Delsarte–Yudin bounds for 84 pure states on ℂP⁵ with the inverse-cube repulsion 1/r³

N = 84 pure states of a system with 6 levels act as classical particles. Unit vectors x and y have the distance r = √(1 − |⟨x,y⟩|²). The energy E sums 1/r³ over all 3486 pairs, and E₀ is its minimum.

Bounds are rounded outwards (lower ones down, upper ones up). Gaps come from the printed bounds, and shares of the gap are rounded so that they add up.

With t = |⟨x,y⟩|², a pair has f(t) = 1/(1 − t)^(3/2). The zonal polynomials of ℂP⁵ are P₁ = (6t − 1)/5, P₂ = (28t² − 14t + 1)/15, P₃ = (120t³ − 108t² + 24t − 1)/35, P₄ = (495t⁴ − 660t³ + 270t² − 36t + 1)/70, … By the addition theorem, each structure factor S_k = 1 + (1/42) Σ_pairs P_k(t) is a sum of squares. For h = Σ c_k P_k,
E = 3528 c₀ − 42 h(1) + Σ_pairs (f − h) + 42 Σ_(k≥1) c_k S_k,
so E₀ ≥ 3528 c₀ − 42 h(1) if h ≤ f and c₁, c₂, … ≥ 0.

Where should h touch f? The uniform moments are ⟨t^j⟩ = 1/6, 1/21, 1/56, … If S₁ to S_m vanished, a particle's 83 partners would have Σ t^j = 84⟨t^j⟩ − 1 = 13, 3, 1/2, … up to j = m. Rule m, the Gauss or Radau quadrature for these sums, puts w partners at each root t of a polynomial. As f's derivatives are nonnegative, its Hermite interpolant there is an h ≤ f. Each has c_k ≥ 0, and proves E₀ ≥ 42 Σ w f. The last column is the rule's own 1 + Σ w P_(m+1)(t), which no real configuration can make negative. All entries are calculated from the unrounded t and w.
m | polynomial | t (w) | f(t) | lower bound | S_(m+1)
1 | 83t − 13 | 0.157 (83) | 1.291 | 4500 | −1.8
2 | t(13t − 3) | 0 (26.67), 3/13 (56.33) | 1.000, 1.482 | 4626.95 | 0.66
At m = 3, 32t² − t − 1 has a root outside (0, 1). Rule 2 has S₄ = 1.7, S₅ = 0.55, S₆ = 1.2, S₇ = 0.97, S₈ = 1.0, and nothing negative up to k = 14, so by duality those degrees add nothing.

For an explicit h of degree 2, round the nodes to 0, 0.25, 0.25 (doubled where h is tangent). Calculated unrounded and shown to 5 decimals, f's divided differences are
order 0: 1, 1.5396, 1.5396
order 1: 2.1584, 3.0792
order 2: 3.68319
h = 1 + 2.1584t + 3.68319t(t − 0.25)
= 1 + 1.2376t + 3.68319t²
= 1.38166 + 2.566 P₁ + 1.97314 P₂.
Here f − h = t(t − 0.25)² f⁽³⁾(ξ)/6 ≥ 0, h(1) = 5.9208 and E₀ ≥ 4625.8.

The best of 884 numerical descents has, numerically, 33 kinds of site, with t from 0 to 0.370. Its verified energy gives 4626.95 ≤ E₀ ≤ 4635.03. Random positions average 4980.0, so the correlation energy (the amount that the upper bound saves) is 345.0. Relative to the correlation energy, the gap is 39% at degree 1 and 2.3% at 2.

Of the remaining gap of 8.08, Σ (f − h) supplies 66.5% (all shares are uncertified, and from unrounded values). Here the trial's pairs are assigned to the relaxed optimum's nearest shell in t:
r | partners, relaxed | partners, trial | share of gap
0.877 | 56.3 | 54.81 | 42.4%
1.000 | 26.7 | 28.19 | 24.1%
The S_k supply 33.5%. Forbidding P_k at degree 2 adds the last column to the relative gap. A 0 means zero within the solvers' tolerance.
k | c_k | relaxed S_k | trial S_k | share of gap | loss
1 | 2.52 | 0 | 0.0011 | 1.5% | 331%
2 | 1.86 | 0 | 0.033 | 32.0% | 37%

No slack term can exceed the gap, so a ground state has every r ≥ 0.42 (by interval bounds on the last f − h; the trial's least is 0.794) and S₁ ≤ 8.08/(42c₁) ≤ 0.077.